Inner projections for two electrons on a 3-sphere, with truncated Coulomb repulsion

Two electrons on the surface of a 3-sphere in ℝ⁴ have H = −½(∇₁² + ∇₂²) + V, with V = 0.8/(0.5 + r) along the chord r, for unit radius. E is the lowest level of symmetry ³P°, whose states are functions of r times z₁ − z₂.

Bounds are rounded outwards (lower ones down, upper ones up). Gaps come from the printed numbers.

Write the state as f(r) times the free state with orbital momenta 0 and 1. On f, H = 3/2 + K + V, and means ⟨…⟩ have the weight r⁴(4 − r²)^(1/2) on [0, 2]. Here Krᵏ = ¼k(k + 6) rᵏ − k(k + 3) rᵏ⁻², so Kr² = −10 + 4r² and Kr³ = −18r + (27/4)r³. Its levels are 0, 4, 10, … ⟨Krᵏ⟩ = 0 and ⟨r⟩ = μ = (512/105)/π ≈ 1.552140 give ⟨r²⟩ = 5/2, ⟨r³⟩ = (8/3)μ, ⟨r⁴⟩ = 7, ⟨r⁵⟩ = (256/33)μ, ⟨r⁶⟩ = 21 and ⟨r⁷⟩ = (10240/429)μ.

Schwarz's inequality gives V ≥ |g⟩⟨g|/⟨g²/V⟩ for any g. Choosing g = (K − ε)f makes this weaker repulsion solvable: it lifts as many of K's levels above ε as the quadratic form G = ⟨fg⟩ + ⟨g²/V⟩ has negative directions. Try f = 1, with Kf = 0 and 1/V = (0.5 + r)/0.8:
⟨(0.5 + r)f²⟩ = ⟨1/2 + r⟩ = 1/2 + μ.
So G ≈ 2.5652ε² − ε, negative from 0 to 0.390. Hence E − 3/2 ≥ 0.389.

At ε = 0.398, one level must be lifted:
f = 1 + 0.045r² − 0.011r³
g = −0.848 + 0.198r + 0.16209r² − 0.069872r³
⟨fg⟩ ≈ ⟨−0.848 + 0.198r + 0.12393r² − 0.051634r³ + 0.00511605r⁴ − 0.00492723r⁵ + 0.000768592r⁶⟩ ≈ −0.45194
⟨g²/V⟩ ≈ ⟨0.44944 + 0.689r − 0.567073r² − 0.180444r³ + 0.227491r⁴ − 0.0159021r⁵ − 0.0252626r⁶ + 0.00610262r⁷⟩ ≈ 0.45086.
G ≈ −0.00108 < 0, so E − 3/2 ≥ 0.398. Bazley's projection on 1, 2, 4, 8 and 16 of K's eigenfunctions gives 0.3898, 0.3980, 0.399003, 0.3990648 and 0.399066682.

Building f from the first n of 1, r², r³, …, with Rayleigh–Ritz in the same, encloses E − 3/2. Gaps are relative to V's shift of this level, about 0.399.
n | lower | upper | gap | time
2 | 0.3980 | 0.3992 | 0.30% | 9 ms
3 | 0.39895 | 0.39907 | 0.030% | 10 ms
4 | 0.399055 | 0.399067 | 0.0030% | 10 ms
6 | 0.39906656 | 0.39906672 | 4.0×10⁻⁵% | 20 ms
8 | 0.3990667102 | 0.3990667125 | 5.8×10⁻⁷% | 40 ms
So 1.8990667102 ≤ E ≤ 1.8990667125.